A strict-correlation bound on the ground state of five electrons hopping on 7 sites of a triangular lattice

A finite lattice model has five spin-½ electrons, at most two per site. Along two unit vectors at 60°, the sites are A (0,0), B (1,0), C (2,0), D (0,1), E (1,1), F (2,1), G (0,2):

  A B C
   D E F
    G

The Coulomb pair energy 100/r is rounded to w = 100, 58, 50, 38 at squared distances r² = 1, 3, 4, 7. A pair on one site has w = 200. A trap 5r² around E gives the rounded site energies v = A 15, B 5, C 5, D 5, E 0, F 5, G 5. With n_i counting the particles on site i, the Hamiltonian is Ĥ = T + Σ v_i n_i + W, where W is the total repulsion and T hops with amplitude −t = −15 along the bonds AB, AD, BC, BD, BE, CE, CF, DE, DG, EF, EG. E₀ is its lowest eigenvalue.

Bounds are rounded outwards (lower ones down, upper ones up). Gaps come from the printed numbers.

The pair energies are
    A   B   C   D   E   F   G
A 200 100  50 100  58  38  50
B     200 100 100 100  58  58
C         200  58 100 100  50
D             200 100  50 100
E                 200 100 100
F                     200  58
G                         200

Upper bounds. Without hopping, the best configuration (list of occupied sites) is ACDFG, with repulsion 50 + 100 + 38 + 50 + 58 + 100 + 50 + 50 + 100 + 58 = 654 and site energy 35, so E₀ ≤ 689. A trial vector from diagonalizing 735 states of least |S_z| gives E₀ ≤ 626.11, with ⟨n⟩ = A 1.04, B 0.40, C 0.87, D 0.51, E 0.17, F 1.01, G 0.99 (rounding makes them total 4.99). Gaps are relative to the 62.89 that hopping gains.

Lower bounds. For any potential u, Ĥ = (T + Σ (v_i + u_i) n_i) + (W − Σ u_i n_i). The first part describes free fermions, and is at least the sum of its lowest filled levels, which are rounded down here. The second is classical, and is at least its minimum over the 266 configurations.
1. Take u = 0. The filled levels sum to −2·47.58 − 2·12.84 − 2.98 = −123.82. The classical minimum is 654, at ACDFG. So E₀ ≥ 530.18 (gap 153%).
2. Take u = −v, which leaves bare hopping. The filled levels sum to −2·51.68 − 2·19.19 − 9.28 = −151.02. The classical minimum is 654 + 35 = 689, at ACDFG. So E₀ ≥ 537.98 (gap 140%).
3. Take the mean field of the trial occupations, Σ_{j≠i} w_ij ⟨n_j⟩ + 100⟨n_i⟩, rounded and shifted: u = (0, 79, 40, 76, 119, 15, 8). The filled levels sum to −2·0.05 + 2·10.51 + 11.93 = 32.85. The classical minimum is 720 − 221 = 499, at ABEFG. So E₀ ≥ 531.85 (gap 150%).
4. Maximize over u, which is Kohn–Sham theory with the strictly correlated functional, and round: u = (0, 36, 20, 28, 78, 13, 9). The filled levels sum to −2·16.15 + 2·3.41 + 10.46 = −15.02. The classical minimum is 662 − 78 = 584, at ABCFG (tied with ABEFG, ACDFG and ACEFG). So E₀ ≥ 568.98 (gap 91%).

Before u is rounded, mixtures of the free ground states and of the classical minima share one density, A 1.00, B 0.39, C 0.79, D 0.60, E 0.22, F 1.00, G 1.00 (uncertified). The determinant of the filled levels is itself a trial state, with energy at most 677.7. The gap of 57.13 has two sources: the trial vector lies 29.41 above step 4's sum of levels and 27.72 above its classical minimum. Eight of the vector's likeliest configurations are
configuration | repulsion W | Σu | W − Σu above its minimum | probability
ACDFG | 654 | 70 | 0 | 0.329
ABCFG | 662 | 78 | 0 | 0.227
AACFG | 684 | 42 | 58 | 0.076
ACEFG | 704 | 120 | 0 | 0.051
BCDFG | 732 | 106 | 42 | 0.033
ABEFG | 720 | 136 | 0 | 0.027
ABFFG | 716 | 71 | 61 | 0.026
ACFGG | 704 | 51 | 69 | 0.022

Changing the hopping, with u optimized anew and each gap relative to that hopping's gain:
t | E₀ ≥, with u = 0 | E₀ ≥, best u | E₀ ≤ | gap
2 | 656.2 | 677.02 | 687.53 | 715%
5 | 628.7 | 654.74 | 679.86 | 275%
15 | 530.1 | 568.98 | 626.11 | 91%
20 | 480.2 | 523.57 | 589.97 | 67%
50 | 178.9 | 241.98 | 328.18 | 24%
200 | −1330.5 | −1242.60 | −1147.57 | 5.2%